Ground state of a quantum tree with nine Dirichlet ends

The wires are AB, BC, CD, CE, EF, EG, FH, HI, HJ, HK, JL, JM, LN, BO, FO, GO, GO, IO, IO, KO, KO, LO of length 1. On each, the Hamiltonian is −d²/dx². At an end marked O, ψ = 0. At the vertices A to N, ψ is continuous and its outgoing slopes add up to zero. Bound the lowest level λ₁.

Bounds are rounded outwards (lower ones down, upper ones up), and the tabulated energies are rounded up. Gaps come from the printed bounds.

The total length is 22, and cutting AB, CD, JM or LN would isolate a part from O, so rearrangement onto an interval with one free end gives λ₁ ≥ π²/1936 ≥ 0.00509.

The torsion function w solves −w″ = 1. Its vertex values, named after the vertices, obey Σ(own − neighbour's)/ℓ = Σℓ/2, summed over a vertex's wires, of lengths ℓ:

2A − 2B = 1
−2A + 6B − 2C = 3
−2B + 6C − 2D − 2E = 3
−2C + 2D = 1
−2C + 6E − 2F − 2G = 3
−2E + 6F − 2H = 3
−2E + 6G = 3
−F + 4H − I − J − K = 2
−2H + 6I = 3
−2H + 6J − 2L − 2M = 3
−2H + 6K = 3
−2J + 6L − 2N = 3
−2J + 2M = 1
−2L + 2N = 1

So (A, B, C, D, E, F, G, H, I, J, K, L, M, N) = (122, 105, 142, 159, 111, 86, 54, 96, 49, 132, 49, 100, 149, 117)/34.

wire | ℓ | w, with x from the first end | maximum | ∫w | ∫w²
AB | 1 | 61/17 − x²/2 | 61/17 at A | 3.4216 | 11.729
BC | 1 | 105/34 + 27x/17 − x²/2 | 71/17 at C | 3.7157 | 13.906
CD | 1 | 71/17 + x − x²/2 | 159/34 at D | 4.5098 | 20.361
CE | 1 | 71/17 − 7x/17 − x²/2 | 71/17 at C | 3.8039 | 14.540
EF | 1 | 111/34 − 4x/17 − x²/2 | 111/34 at E | 2.9804 | 8.929
EG | 1 | 111/34 − 20x/17 − x²/2 | 111/34 at E | 2.5098 | 6.535
FH | 1 | 43/17 + 27x/34 − x²/2 | 2.845 at x = 27/34 | 2.7598 | 7.625
HI | 1 | 48/17 − 15x/17 − x²/2 | 48/17 at H | 2.2157 | 5.070
HJ | 1 | 48/17 + 53x/34 − x²/2 | 66/17 at J | 3.4363 | 11.903
HK | 1 | 48/17 − 15x/17 − x²/2 | 48/17 at H | 2.2157 | 5.070
JL | 1 | 66/17 − 15x/34 − x²/2 | 66/17 at J | 3.4951 | 12.291
JM | 1 | 66/17 + x − x²/2 | 149/34 at M | 4.2157 | 17.794
LN | 1 | 50/17 + x − x²/2 | 117/34 at N | 3.2745 | 10.745
BO | 1 | 105/34 − 44x/17 − x²/2 | 105/34 at B | 1.6275 | 3.445
FO | 1 | 43/17 − 69x/34 − x²/2 | 43/17 at F | 1.3480 | 2.352
GO | 1 | 27/17 − 37x/34 − x²/2 | 27/17 at G | 0.8775 | 0.982
GO | 1 | 27/17 − 37x/34 − x²/2 | 27/17 at G | 0.8775 | 0.982
IO | 1 | 49/34 − 16x/17 − x²/2 | 49/34 at I | 0.8039 | 0.821
IO | 1 | 49/34 − 16x/17 − x²/2 | 49/34 at I | 0.8039 | 0.821
KO | 1 | 49/34 − 16x/17 − x²/2 | 49/34 at K | 0.8039 | 0.821
KO | 1 | 49/34 − 16x/17 − x²/2 | 49/34 at K | 0.8039 | 0.821
LO | 1 | 50/17 − 83x/34 − x²/2 | 50/17 at L | 1.5539 | 3.137

For a positive function, the least value of −w″/w is a lower bound (Barta), so λ₁ ≥ 1/max w ≥ 0.2138. As a trial state, w gives λ₁ ≤ ∫w/∫w² ≈ 52.054/160.68, at most 0.3240.

Grounding one more vertex (ψ = 0 there) gives a lowest level of at most λ₂. The new torsion function peaks at 4.342 for A, 43/10 for B, 101/24 for C, 4.288 for D, 57/14 for E, 23/6 for F, 4.305 for G, 43/10 for H, 4.603 for I, 9/2 for J, 4.603 for K, 4.596 for L, 4.584 for M and 4.637 for N. With F grounded it has A = 19/6, B = 8/3, C = 10/3, D = 23/6, E = 2, G = 7/6, H = 15/8, I = 9/8, J = 13/4, K = 9/8, L = 21/8, M = 15/4, N = 25/8 and peaks at D, so Barta gives λ₂ ≥ 0.260.

The energy of w is 52.054/160.68 ≈ 0.32396, and its variance is 22/160.68 − 0.32396² ≈ 0.0320. Temple's inequality needs λ₂ above that energy, so 0.26 is of no use with w. Each further step solves −v″ = w and replaces w by v. The table gives its energy and variance, and Temple's bound both with λ₂ ≥ 0.26 and with λ₂ ≥ 0.371, which an exact count of levels proves.

step | upper | variance | lower, with 0.26 | with 0.371 | smaller gap/upper | time so far
1 | 0.3240 | 0.0320 | no bound | no bound | – | <1 ms
2 | 0.3100 | 0.00084 | no bound | 0.2962 | 4.5% | 3 ms
3 | 0.3086 | 0.00015 | no bound | 0.3061 | 0.81% | 5 ms
4 | 0.3080 | 7.2×10⁻⁵ | no bound | 0.3068 | 0.39% | 8 ms

With the bound on λ₂ at 1.20 times the last energy, this converges slowly. On a wire of length ℓ, a solution of energy k² is fixed by its end values, which allows an exact count. The number of levels below k² is Σ⌊kℓ/π⌋ plus the number of negative Gaussian pivots of the vertex matrix with diagonal Σ cot kℓ and off-diagonals −1/sin kℓ.

Here every kℓ is below π, so only the pivots count.

k | pivots, A to N | count
0.554 | 1.62, 2.61, 3.47, 0.575, 1.92, 2.97, 1.77, 4.42, 4.03, 3.87, 3.62, 3.85, 0.359, 0.00054 | 0
0.5541 | 1.62, 2.61, 3.47, 0.574, 1.92, 2.96, 1.76, 4.42, 4.03, 3.86, 3.61, 3.85, 0.357, −0.0043 | 1

The count alone gives 0.30691 ≤ λ₁ ≤ 0.30703.